Casimir bounds for Mn₁₁ as a pair of 5-rings joined through a linking site

Sites 1, 3, 4, 6, 8, 9 are Mn⁴⁺ (s = 3/2); sites 2, 5, 7, 10 are Mn²⁺ (s = 5/2); site 11 is Mn³⁺ (s = 2). H = Σ J Sᵢ·Sⱼ over 12 bonds (model values, cm⁻¹):
J = 20 on 1–11, 6–11
J = 10 on 3–4, 8–9
J = 4 on 1–2, 1–5, 2–3, 4–5, 6–7, 6–10, 7–8, 9–10
Bound E₀, the lowest of its 2.7×10⁷ energies, by splitting H into solvable pieces.

Bounds are rounded outwards (lower ones down, upper ones up). Gaps, the slack and its shares come from the printed numbers.

If H is a sum of pieces, E₀ is at least the sum of their lowest eigenvalues. S(A) sums the spins on the sites A, so S(A)² = Σ s(s+1) + 2Σ Sᵢ·Sⱼ. Two such spins of sizes a and b, coupled to c (written a ⊗ b → c), have S(A)·S(B) = [c(c+1) − a(a+1) − b(b+1)]/2. Images are under the 8 symmetries generated by (7 10)(8 9), (2 5)(3 4) and (1 6)(2 7)(3 8)(4 9)(5 10).

Minimizing each bond, E₀ ≥ −8×4×(3/2)×(5/2 + 1) − 2×20×(3/2)×(2 + 1) − 2×10×(3/2)×(3/2 + 1) = −423. That would need S₁·S(2,5,11) = −2×5.25 − 4.5 = −15, below its minimum −12.

A star is a site with some of its neighbours. A linear program shares the couplings among stars:
  4 S₁·S(2,5,11) ≥ −4×(3/2)×(7 + 1) = −48; likewise S₆·S(7,10,11)
  4 S₃·S(2,4) ≥ −4×(3/2)×(4 + 1) = −30; likewise S₄·S(3,5), S₈·S(7,9) and S₉·S(8,10)
  16 S₁₁·S(1,6) ≥ −16×2×(3 + 1) = −128
  2 S₃·S₄ ≥ −2×(3/2)×(3/2 + 1) = −7.5; likewise S₈·S₉
Pairs in several pieces get their full J: 16 + 4 = 20 on 1–11; 2×4 + 2 = 10 on 3–4 (and pairs equivalent by symmetry). So E₀ ≥ −2×48 − 4×30 − 128 − 2×7.5 = −359.

S(A)², S(B)² and S(A)·S(B) commute, so mixed pieces are solvable too, bonded or not:
  (10/3) S₁·S(2,5,11) + (5/12) S(2,5,11)² is least at 3/2 ⊗ 6 → 9/2: (10/3)×(−21/2) + (5/12)×42 = −35/2 [2 images]
  −(3/2) S(2,3)·S(4,5) + (5/8) S(2,3)² + (5/8) S(4,5)² is least at 4 ⊗ 4 → 8: −(3/2)×16 + (5/8)×20 + (5/8)×20 = 1 [2 images]
  (3/2) S(2,5)·S(3,4) + (9/2) S(3,4)² is least at 5 ⊗ 1 → 4: (3/2)×(−6) + (9/2)×2 = 0 [2 images]
  −(5/6) S₁₁·S(1,2,5) + (1/3) S(1,2,5)² is least at 2 ⊗ 5/2 → 9/2: −(5/6)×5 + (1/3)×(35/4) = −5/4 [2 images]
  (5/4) S₃·S(2,4) ≥ −(5/4)×(3/2)×(4 + 1) = −75/8; likewise S₄·S(3,5), S₈·S(7,9) and S₉·S(8,10)
  (35/2) S₁₁·S(1,6) ≥ −(35/2)×2×(3 + 1) = −140
Pairs in several pieces get their full J: 10/3 + 2/3 = 4 on 1–2; 35/2 + 10/3 − 5/6 = 20 on 1–11; 3/2 + 2×5/4 = 4 on 2–3; 3/2 − 3/2 = 0 on 2–4; 5/6 + 2/3 − 3/2 = 0 on 2–5; 5/6 − 5/6 = 0 on 2–11; 9 + 2×5/4 − 3/2 = 10 on 3–4 (and pairs equivalent by symmetry). Subtract the squares' s(s+1) terms, (127/6)×(15/4) + (11/2)×(35/4) + (5/6)×6 = 265/2. So E₀ ≥ −2×35/2 + 2×1 − 2×5/4 − 4×75/8 − 140 − 265/2 = −691/2.

Any state's mean energy bounds E₀ from above. A collinear state with 2, 4, 7, 9, 11 down frustrates 1–5, 6–10 and gives −2×60 − 2×22.5 − 6×15 + 2×15 = −225. In a coupled state Sᵢ acts as gᵢS(A) (projection theorem), with g = 1 at first. Joining A to B adds the energy K times the product S(A)·S(B), where K = Σ J gᵢgⱼ over the bonds between them:
  Align S(1,6) to 3: g = 1/2.
  Align S(3,5) to 4: g = 3/8 for s = 3/2 and 5/8 for s = 5/2.
  Align S(8,10) to 4: g = 3/8 for s = 3/2 and 5/8 for s = 5/2.
  S(8,10) with S₉, 4 ⊗ 3/2 → 5/2: product (8.75 − 20 − 3.75)/2 = −7.5, K = 10×(3/8) + 4×(5/8) = 6.25, energy −46.875; g scales by (20 − 7.5)/8.75 = 10/7 and −3/7.
  S(3,5) with S₄, 4 ⊗ 3/2 → 5/2: product (8.75 − 20 − 3.75)/2 = −7.5, K = 10×(3/8) + 4×(5/8) = 6.25, energy −46.875; g scales by (20 − 7.5)/8.75 = 10/7 and −3/7.
  S₇ with S(8,9,10), 5/2 ⊗ 5/2 → 1: product (2 − 8.75 − 8.75)/2 = −7.75, K = 4×(15/28) = 15/7, energy −465/28; g scales by 1/2 and 1/2.
  S₂ with S(3,4,5), 5/2 ⊗ 5/2 → 1: product (2 − 8.75 − 8.75)/2 = −7.75, K = 4×(15/28) = 15/7, energy −465/28; g scales by 1/2 and 1/2.
  S(1,6) with S₁₁, 3 ⊗ 2 → 1: product (2 − 12 − 6)/2 = −8, K = 2×20×(1/2) = 20, energy −160; g scales by (12 − 8)/2 = 2 and −1.
  S(2,3,4,5) with S(7,8,9,10), 1 ⊗ 1 → 2: product (6 − 2 − 2)/2 = 1, K = 0, energy 0; g scales by 1/2 and 1/2.
  S(1,6,11) with S(2,3,4,5,7,8,9,10), 1 ⊗ 2 → 1: product (2 − 2 − 6)/2 = −3, K = 2×4×(1/4) + 2×4×(25/112) = 53/14, energy −159/14.
So E₀ ≤ −2×46.875 − 2×465/28 − 160 − 159/14 = −8353/28, with S = 1.

method | certified E₀ | relative gap to −315.45
12 bonds | ≥ −423.00 | 34%
+ 17 stars | ≥ −359.00 | 14%
13 pieces as above | ≥ −345.50 | 9.5%
best mixed pieces found on pairs, ≤ 6 connected sites, stars or bicliques (0.2 s) | ≥ −344.81 | 9.3%
SDP, ⟨O†O⟩ ≥ 0 for O linear in the spins (15 moments, <0.1 s) | ≥ −400.73 | 27%
SDP, O quadratic (298 moments, 0.3 s) | ≥ −317.83 | 0.75%
collinear | ≤ −225.00 | 29%
coupled | ≤ −298.32 | 5.4%
matrix-product state (80 multiplets kept, S = 5, 3 s) | ≤ −315.45 | 0

Uncertified ⟨Sᵢ·Sⱼ⟩, averaged over images, in the matrix-product state (coupled state in brackets): −2.68 (−0.71) on 1–2, −3.90 (−4.00) on 1–11, −3.81 (−4.42) on 2–3, −2.79 (−2.81) on 3–4. The last split's slack, −315.45 + 345.5 = 30.05, divides among its pieces by how far their means in that state (from unrounded correlations) exceed their minima:
piece | mean | minimum | share with images
−1.5 S(2,3)·S(4,5) + 0.625 S(2,3)² + 0.625 S(4,5)² | 4.4 | 1 | 23%
−(5/6) S₁₁·S(1,2,5) + (1/3) S(1,2,5)² | 1.9 | −1.25 | 21%
1.5 S(2,5)·S(3,4) + 4.5 S(3,4)² | 3.0 | 0 | 20%
1.25 S₃·S(2,4) | −8.26 | −9.375 | 15%
17.5 S₁₁·S(1,6) | −136.3 | −140 | 12%
(10/3) S₁·S(2,5,11) + (5/12) S(2,5,11)² | −16.05 | −17.5 | 10%
Rounding makes the shares total 101%.